Casimir bounds for Mn₈ as an 8-site fragment of the body-centred cubic lattice

All 8 sites are Mn²⁺ (s = 5/2). H = Σ J Sᵢ·Sⱼ over 12 bonds (model values, cm⁻¹):
J = 1 on 1–2, 1–3, 1–4, 2–5, 2–6, 2–7, 3–5, 3–7, 4–6, 4–7, 6–8, 7–8
Bound E₀, the lowest of its 1,679,616 energies, by splitting H into solvable pieces.

Bounds are rounded outwards (lower ones down, upper ones up). Gaps, the slack and its shares come from the printed numbers.

If H is a sum of pieces, E₀ is at least the sum of their lowest eigenvalues. S(A) sums the spins on the sites A, so S(A)² = Σ s(s+1) + 2Σ Sᵢ·Sⱼ. Two such spins of sizes a and b, coupled to c (written a ⊗ b → c), have S(A)·S(B) = [c(c+1) − a(a+1) − b(b+1)]/2. Images are under (1 4)(2 7)(3 6)(5 8).

Minimizing each bond, E₀ ≥ −12×(5/2)×(5/2 + 1) = −105. That would need S₂·S(1,5,6,7) = −4×8.75 = −35, below its minimum −27.5.

A star is a site with some of its neighbours. A linear program shares the couplings among stars:
  0.5 S₂·S(1,5,6,7) ≥ −0.5×(5/2)×(10 + 1) = −13.75; likewise S₇·S(2,3,4,8)
  0.5 S₁·S(2,3,4) ≥ −0.5×(5/2)×(15/2 + 1) = −10.625; likewise S₄·S(1,6,7)
  0.5 S₃·S(1,5,7) ≥ −0.5×(5/2)×(15/2 + 1) = −10.625; likewise S₆·S(2,4,8)
  0.5 S₅·S(2,3) ≥ −0.5×(5/2)×(5 + 1) = −7.5; likewise S₈·S(6,7)
Pairs in several pieces get their full J: 2×0.5 = 1 on 1–2, 1–3, 1–4, 2–5, 2–6, 2–7, 3–5 (and pairs equivalent by symmetry). So E₀ ≥ −2×13.75 − 2×10.625 − 2×10.625 − 2×7.5 = −85. Bicliques such as S(1,7)·S(2,3,4) gain nothing.

Any state's mean energy bounds E₀ from above. A collinear state with 2, 3, 4, 8 down satisfies every bond and gives −12×6.25 = −75. In a coupled state Sᵢ acts as gᵢS(A) (projection theorem), with g = 1 at first. Joining A to B adds the energy K times the product S(A)·S(B), where K = Σ J gᵢgⱼ over the bonds between them:
  Align S(1,5,7) to 15/2: g = 1/3.
  Align S(2,4,8) to 15/2: g = 1/3.
  S(2,4,8) with S₆, 15/2 ⊗ 5/2 → 5: product (30 − 63.75 − 8.75)/2 = −21.25, K = 3×1×(1/3) = 1, energy −21.25; g scales by (63.75 − 21.25)/30 = 17/12 and −5/12.
  S(2,4,6,8) with S₃, 5 ⊗ 5/2 → 15/2: product (63.75 − 30 − 8.75)/2 = 12.5, K = 0, energy 0; g scales by (30 + 12.5)/63.75 = 2/3 and 1/3.
  S(1,5,7) with S(2,3,4,6,8), 15/2 ⊗ 15/2 → 0: product (0 − 63.75 − 63.75)/2 = −63.75, K = 6×1×(17/54)×(1/3) + 3×1×(1/3)×(1/3) = 26/27, energy −1105/18.
So E₀ ≤ −21.25 − 1105/18 = −2975/36, with S = 0.

method | certified E₀ | relative gap to −83.535
12 bonds | ≥ −105.000 | 26%
+ 40 stars | ≥ −85.000 | 1.8%
+ 13 bicliques | ≥ −85.000 | 1.8%
+ mixtures of S(A)², S(B)², S(A)·S(B) (<0.1 s) | ≥ −85.000 | 1.8%
SDP, ⟨O†O⟩ ≥ 0 for O linear in the spins (16 moments, <0.1 s) | ≥ −105.001 | 26%
SDP, O quadratic (230 moments, 0.1 s) | ≥ −83.568 | 0.040%
collinear | ≤ −75.000 | 10%
coupled | ≤ −82.638 | 1.1%
matrix-product state (80 multiplets kept, S = 0, 0.8 s) | ≤ −83.535 | 0

Uncertified ⟨Sᵢ·Sⱼ⟩, averaged over images, in the matrix-product state (coupled state in brackets): −6.84 (−6.69) on 1–2, −6.98 (−7.08) on 1–3, −7.07 (−6.69) on 1–4, −7.05 (−6.69) on 2–5, −6.71 (−7.08) on 2–6, −6.66 (−6.69) on 2–7, −7.32 (−7.08) on 3–5. The last split's slack, −83.535 + 85 = 1.465, divides among its pieces by how far their means in that state (from unrounded correlations) exceed their minima:
piece | mean | minimum | share with images
0.5 S₅·S(2,3) | −7.184 | −7.5 | 43%
0.5 S₁·S(2,3,4) | −10.448 | −10.625 | 24%
0.5 S₂·S(1,5,6,7) | −13.63 | −13.75 | 16%
0.5 S₃·S(1,5,7) | −10.506 | −10.625 | 16%
Rounding makes the shares total 99%.